Sturmian bounds for HeH₄⁵⁺ as a piece of the simple cubic lattice

Nuclei 1–5, of charges 1, 1, 1, 1, 2, are fixed at (0,0,0), (0,1,0), (1,0,0), (1,1,0) and (1,1,1), in units of 1.2. An electron in ℝ³, at distances r₁, …, r₅ from them, has H = −½Δ − 1/r₁ − 1/r₂ − 1/r₃ − 1/r₄ − 2/r₅ in atomic units. We enclose its ground energy E.

Bounds are rounded outwards (lower ones down, upper ones up), and the ratios Mv/v up for E's lower bound and down for its upper one. Gaps and percentages of −E come from the printed bounds.

The point group Cs makes the sites within {2,3} equivalent. The table gives the distances Rᵢⱼ, the potential of the other charges Zⱼ, and ⟨H⟩ (rounded up) in each nucleus's own 1s orbital. Distances, overlaps and matrices are shown rounded, but used unrounded.
site | to 1 | to 2 | to 3 | to 4 | to 5 | Σ Zⱼ/Rᵢⱼ | 1s energy
1 | 0 | 1.2 | 1.2 | 1.70 | 2.08 | 3.22 | −3.28
2 | 1.2 | 0 | 1.70 | 1.2 | 1.70 | 3.43 | −3.44
4 | 1.70 | 1.2 | 1.2 | 0 | 1.2 | 3.92 | −3.70
5 | 2.08 | 1.70 | 1.70 | 1.2 | 0 | 2.49 | −4.46
Site 5 gives E ≤ −4.46, and merging all 6 units of charge gives E ≥ −18.

In the inner product of −½Δ + k²/2, k/rᵢ = Σₙ Pᵢₙ/n, where Pᵢₙ projects on the n² Sturmians of shell n about site i (hydrogen orbitals, all with exponent k). So H ≥ −k²/2 exactly when K = Σ ZᵢPᵢₙ/n is at most k (Birman–Schwinger). Past shell N, replacing 1/n by 1/(N+1) raises K and gives a lower bound on E, while replacing it by 0 gives an upper bound. As Σₙ Pᵢₙ = 1, either leaves a finite matrix.

For N = 1, K ≤ 3 + ½Σ ZᵢPᵢ₁, and that sum's nonzero eigenvalues are those of Mᵢⱼ = S(Rᵢⱼ)Zⱼ, with the overlap S(R) = (1+kR)e^(−kR). For a positive v, the top one lies between the least and greatest (Mv)ᵢ/vᵢ (Collatz–Wielandt). At k = 4.1, S(1.2) = 0.043, S(1.70) = 0.0076 and S(2.08) = 0.0019. Here are M, with its columns summed over equivalent sites, and a v:
M | 1 | 2,3 | 4 | 5 | v | Mv/v
1 | 1 | 0.086 | 0.008 | 0.004 | 1 | 1.098
2 | 0.043 | 1.008 | 0.043 | 0.015 | 1 | 1.110
4 | 0.008 | 0.086 | 1 | 0.086 | 1 | 1.181
5 | 0.002 | 0.015 | 0.043 | 2 | 1 | 2.061
So K ≤ 3 + 2.061/2 ≤ 4.1, and E ≥ −8.405.
For the upper bound, K ≥ Σ ZᵢPᵢ₁. At k = 2.2, S(1.2) = 0.260, S(1.70) = 0.113 and S(2.08) = 0.058. Here are M, with its columns summed over equivalent sites, and a v:
M | 1 | 2,3 | 4 | 5 | v | Mv/v
1 | 1 | 0.520 | 0.113 | 0.115 | 1 | 2.206
2 | 0.260 | 1.113 | 0.260 | 0.226 | 1 | 2.797
4 | 0.113 | 0.520 | 1 | 0.520 | 2 | 2.355
5 | 0.058 | 0.226 | 0.260 | 2 | 4 | 2.200
So K reaches 2.200 ≥ 2.2, and E ≤ −2.42.

More shells, with k tuned, give these bounds in interval arithmetic. Only functions invariant under Cs are needed, as the ground state is positive.
N | functions | tail 6/(N+1) | lower | upper | gap/(−E) | time
1 | 4 | 3 | −8.02 | −2.51 | 115% | 20 ms
2 | 17 | 2 | −5.71 | −3.59 | 44% | 10 ms
3 | 44 | 3/2 | −5.07 | −4.41 | 14% | 20 ms
4 | 90 | 6/5 | −4.92 | −4.67 | 5.2% | 20 ms
6 | 259 | 6/7 | −4.847 | −4.764 | 1.7% | 50 ms
8 | 564 | 2/3 | −4.829 | −4.789 | 0.83% | 0.2 s
12 | 1742 | 6/13 | −4.819 | −4.805 | 0.29% | 2.9 s
From N = 8 to 12 the gap falls like N^−2.6. The upper bound passes site 5's −4.46 by N = 4. An uncertified Ritz calculation in 260 Gaussians gives −4.813.

A cut only misprices the weight beyond it. Here, uncertified, are the N = 12 trial state's weights ⟨Pᵢₙ⟩ in percent, the Gaussians' ⟨1/rᵢ⟩ = −∂E/∂Zᵢ, and the same derivative of the N = 2 lower bound.
site | n=1 | 2 | 3 | 4 | 5 | n>5 | ⟨1/rᵢ⟩ | at N=2
1 | 4.2 | 14.7 | 28.5 | 26.4 | 11.7 | 14.5 | 0.653 | 1.05
2 | 8.7 | 24.3 | 34.1 | 18.8 | 4.8 | 9.3 | 0.803 | 1.07
4 | 24.6 | 39.7 | 23.5 | 4.7 | 3.0 | 4.5 | 1.13 | 1.21
5 | 54.1 | 25.4 | 14.7 | 4.5 | 0.5 | 0.8 | 1.53 | 3.04
So ⟨−½Δ⟩ ≈ −4.813 + 0.653 + 2×0.803 + 1.13 + 2×1.53 ≈ 1.6. Cutting only some sites from 8 shells to 2 drops the lower bound from −4.829 to −5.119 for {2,3} (6.0% of −E), −5.013 for {1} (3.8%), −4.880 for {4} (1.1%) and −4.860 for {5} (0.65%).

Taking one nucleus away, with the others fixed, releases its repulsion less the rise in E:
removed | N | new E | repulsion lost | net energy released
1 | 11 | [−4.219, −4.203] | [3.218, 3.219] | [2.602, 2.633]
2 | 8 | [−4.101, −4.059] | [3.434, 3.435] | [2.674, 2.731]
4 | 11 | [−3.824, −3.802] | [3.922, 3.923] | [2.905, 2.942]
5 | 16 | [−3.03754, −3.03653] | [4.985, 4.986] | [3.202, 3.219]
Losing nucleus 5 provably releases most among these.